Lowest energy at 8 flux quanta per cell in a rectangular lattice with plane group pg

A spinless charge in the infinite plane has H = (−i∇ − A)² + V, with

V = −0.1 C₁ + 0.1 C₂ − 0.05 C₃
C₁ = cos x
C₂ = sin x cos y
C₃ = sin 2x sin y

The coordinates are the phases bᵢ·r of the cell's reciprocal basis, so ∇² = ∂x² + 2∂y², with energies in units of ħ²b₁²/2m. Reciprocal vectors G = (h, j) have integer entries, and |G|² = h² + 2j². Lengths are in units of 1/b₁. The field B = curl A is uniform, and B times the cell's area is 2π × 8. Bound the bottom E₀ of the spectrum.

Bounds are rounded outwards (lower ones down, upper ones up) unless marked ≈, and the factors exp(−X/2) and √(1 − exp(−X)) below are rounded up. Percentages come from the printed numbers, and the last is rounded down.

The cell's area is 4π²/√2, so B ≈ 1.8006326, and without V the Landau levels are (2n + 1)B. Term by term V ≥ −(0.1×1 + 0.1×1 + 0.05×1) = −0.25, and subdividing the cell proves V ≥ v = −0.158. Hence E₀ ≥ B + v ≥ 1.642. By the diamagnetic inequality, E₀ is also at least its value with no field, which plane waves put above −0.006. To mix the two, let K = (−i∇ − A)² ≥ B and write H = 0.9K + (0.1K + V). The bracket is at least the bottom of −0.1∇² + V, which plane waves put above −0.046. So E₀ ≥ 0.9B − 0.046 ≥ 1.574, which gains nothing.

Let P project on the lowest Landau level. It turns a wave exp(iG·r) into exp(−X/2) times a unitary, with X = |G|²/2B. These are the waves of V and V²:

wave | G² | sum of coefficients' sizes ≤ | X | exp(−X/2) ≤
C₁ | 1 | 1 | 0.2777 | 0.871
C₂ | 3 | 1 | 0.8330 | 0.660
C₃ | 6 | 1 | 1.666 | 0.435
C₄ = sin x sin y | 3 | 1 | 0.833 | 0.660
C₅ = cos 2x | 4 | 1 | 1.111 | 0.574
C₆ = sin 2x cos y | 6 | 1 | 1.666 | 0.435
C₇ = cos 2y | 8 | 1 | 2.22 | 0.330
C₈ = cos x sin 2y | 9 | 1 | 2.50 | 0.287
C₉ = sin 3x sin y | 11 | 1 | 3.05 | 0.218
C₁₀ = cos 2x cos 2y | 12 | 1 | 3.3322 | 0.189
C₁₁ = cos 4x | 16 | 1 | 4.44 | 0.109
C₁₂ = cos 3x sin 2y | 17 | 1 | 4.72 | 0.095
C₁₃ = cos 4x cos 2y | 24 | 1 | 6.66 | 0.036

So ‖PVP‖ ≤ 0.1×0.871 + 0.1×0.66 + 0.05×0.435 = 0.17485. Each wave leaks out of the level with amplitude √(1 − exp(−X)), so the squared coupling to higher levels is at most (0.1×0.493 + 0.1×0.752 + 0.05×0.901)² ≤ 0.0288. It's also at most ‖PV²P‖, and
V² = 0.008125 + 0.005 C₄ + 0.0025 C₅ − 0.01 C₆ + 0.001875 C₇ − 0.0025 C₈ + 0.005 C₉ − 0.0025 C₁₀ − 0.000625 C₁₁ + 0.0025 C₁₂ + 0.000625 C₁₃
makes that at most 0.008125 + 0.005×0.66 + 0.0025×0.574 + 0.01×0.435 + 0.001875×0.33 + 0.0025×0.287 + 0.005×0.218 + 0.0025×0.189 + 0.000625×0.109 + 0.0025×0.095 + 0.000625×0.036 ≤ 0.0205. The two blocks of H are at least B − 0.17485 ≥ 1.6257 and 3B + v ≥ 5.2438. The 2×2 matrix with that diagonal and squared coupling 0.0205 gives E₀ ≥ 1.620, which is no improvement. From above, the level's Gaussian state damps each wave by exp(−X). Centred at (1/6, 5/6)π, where C₁ ≈ 0.866, C₂ ≈ −0.433 and C₃ ≈ 0.433, it gives E₀ ≤ 1.713.

The unitaries for (1, 0) and (0, 1) commute up to exp(±2πi × 1/8), so they reduce to 8×8 clock and shift matrices, times phases exp(iθ₁) and exp(iθ₂). Now let P keep N levels. At each θ, Ritz's method gives an upper bound. Any E < (2N + 1)B + v is a lower one if no eigenvalue falls below it on subtracting [PV²P − (PVP)²]/[(2N + 1)B + v − E] (Schur). The best state's energy is stationary in θ, so a grid of half-spacing δ misses it by at most ½Σ|V(G)|(|h| + |j|)²δ² ≈ 0.475δ², an allowance that the lower bounds include.

N | (2N + 1)B + v | E₀ ≥ | E₀ ≤ | width/(B − E₀) | allowance for θ | time
1 | 5.24 | 1.69848 | 1.69896 | 0.47% | 2.5×10⁻⁵ | 0.4 s
2 | 8.85 | 1.69865 | 1.69884 | 0.19% | 2.5×10⁻⁵ | 0.5 s
4 | 16.05 | 1.698674 | 1.698705 | 0.030% | 2.5×10⁻⁵ | 0.9 s

So 1.698674 ≤ E₀ ≤ 1.698705, and the lattice lowers the energy by between 0.101927 and 0.101959. The lowest level's upper bound alone finds 99.7% of the proved 0.101927. At other fields:

flux quanta | B | E₀ | B − E₀
0 | 0 | [−0.006, −0.005] | [0.005, 0.006]
4 | 0.9003 | [0.817, 0.818] | [0.082, 0.084]
8 | 1.8006326 | [1.698674, 1.698705] | [0.101927, 0.101959]
16 | 3.6013 | [3.482, 3.484] | [0.117, 0.120]